Zero-point energy of ¹¹⁵In¹⁶O from local energies

The ²Σ⁺ state of ¹¹⁵In¹⁶O, not rotating and with electron spin ignored, is modelled in cm⁻¹ on the whole line by

H = −3.89 d²/dx² + V, V = 23310y² − 800y³ + 2800y⁴, y = 1 − e⁻ˣ < 1.

Here x = 1.8(r − 1.928) for a bond length r in Å, and the reduced mass 14.04 u gives the kinetic coefficient K = 3.89. V was fitted to CCSD(T)/def2-TZVPP energies from 1.72 to 2.34 Å (rms error 8 cm⁻¹ about its unrounded minimum) and made to keep a single well outside that range; the rounded numbers define H.

Enclose the lowest eigenvalue E₀, and test the spectroscopic formulas for ¹¹⁵In¹⁶O against it. All claims are about this model, not about experiment.

Bounds, including any figure marked "at least", are rounded outwards (lower ones down, upper ones up). Slacks and percentages come from the printed numbers.

Expanding, V = 23310(x² − 1.034x³ + 0.7549x⁴ + …). Perturbation theory then gives levels Y₀₀ + ωₑ(v + ½) − ωₑxₑ(v + ½)², with ωₑ = 2√(3.89·23310) = 602.24879, ωₑxₑ = 3.39795 and Dunham's constant Y₀₀ = 0.19091.

A Morse curve D(y − η)² has levels (2v + 1)√(KD)(1 − η) − K(v + ½)². With D = 23283 and η = 9.4×10⁻⁵, V minus that curve is about −0.0002057 + 4.377y + 27y² − 800y³ + 2800y⁴, which is at least −0.084 (lowest at y = −0.031). So

E₀ ≥ √(3.89·23283)·0.999906 − 3.89/4 − 0.084 ≥ 299.86.

For A = d/dx + W(y), H = K A†A + U with U = V − KW² + K(1 − y)dW/dy, so E₀ ≥ min U. A linear W repeats the Morse comparison. A term wy² in W would cancel the −800y³ at w ≈ −1.33, and keeps U bounded below for |w| < √(2800/3.89) = 26.8. Take

W = −0.5171 + 77.48y − 1.32y²,
U ≈ 300.357 + 0.03818y − 37.3y² − 4.311y³ + 2793y⁴.

U has minima 300.232 at y = −0.081 and 300.233 at y = 0.082, so E₀ ≥ 300.23. That removes 61% of the Morse bound's slack. It is still 0.23 under the best upper bound below, 300.4631316. In an uncertified grid solution the discarded K⟨A†A⟩ accounts for 0.00048 cm⁻¹, and the rest is the mean of U above the bound.

From above, take φ = exp(−77.07x − 77.6e⁻ˣ). Integrating by parts, 155.2⟨yⁿ⁺¹⟩ = (1.06 − n)⟨yⁿ⟩ + n⟨yⁿ⁻¹⟩, so ⟨y⟩ = 0.006830, ⟨y²⟩ = 0.00644593939, ⟨y³⟩ = 4.8973×10⁻⁵ and ⟨y⁴⟩ = 0.000123987. The kinetic energy is 3.89·77.07/2, and

E₀ ≤ ⟨H⟩ ≈ 149.901150 + 150.254847 − 0.039178 + 0.347164, at most 300.46399.

The local energy Hφ/φ ≈ 300.771 + 18.11y − 114.6y² − 800y³ + 2800y⁴ has variance σ² = 1.7707. Also V ≥ 23300y² − 2, which puts E₁ above 892.4. Temple's inequality, E₀ ≥ ⟨H⟩ − σ²/(E₁ − ⟨H⟩), then lowers ⟨H⟩ by 1.7707/(892.4 − 300.46399) ≈ 0.002991, to E₀ ≥ 300.46099.

Now multiply φ by a polynomial F(y). Any positive ψ gives Barta's bound E₀ ≥ min Hψ/ψ, which is the factorization with W = −ψ′/ψ; a linear program chooses F for it. Temple's bound uses the F of lowest energy (Ritz's). Each slack is the distance below 300.4631316, relative to the anharmonic shift |E₀ − ωₑ/2| = 0.661.

degree ≤ | Barta | slack | Temple | slack | Ritz (upper) | time
0 | 296.43 | 610% | 300.46099 | 0.32% | 300.46399 | 200 ms
2 | 299.69 | 117% | 300.4610 | 0.32% | 300.46395 | 400 ms
4 | 300.27 | 29% | 300.4631235 | 0.0012% | 300.4631335 | 500 ms
6 | 300.4606 | 0.38% | 300.4631315 | 1.5×10⁻⁵% | 300.4631316 | 700 ms
8 | 300.46284 | 0.044% | 300.4631315 | 1.5×10⁻⁵% | 300.4631316 | 0.98 s

Barta's certificate for degree ≤ 4 is F = 1 − 0.0127y + 0.053y² + 0.487y³ + 0.17y⁴. Its local energy dips to 300.270 at y = −0.081 and 300.271 at y = 0.077, while φ has an rms width of 0.080 in y. Sturm's theorem shows that neither F nor (H − 300.27)(Fφ)/φ has a root with y ≤ 1.

Barta's bound passes Temple's for φ alone at degree 8. For ¹¹⁵In¹⁶O the best enclosure is 300.4631315 ≤ E₀ ≤ 300.4631316 cm⁻¹. Hence ωₑ/2 = 301.124 is too high by at least 0.66, ωₑ/2 − ωₑxₑ/4 = 300.275 is too low by at least 0.18 and ωₑ/2 − ωₑxₑ/4 + Y₀₀ = 300.46582 is too high by at least 0.0026.

Gaps and ratios use the printed bounds unless stated. Intermediate decimals and uncertified values are each rounded from full precision. The final lower bound is the table's at degree 6, and the worked certificates are lower rungs.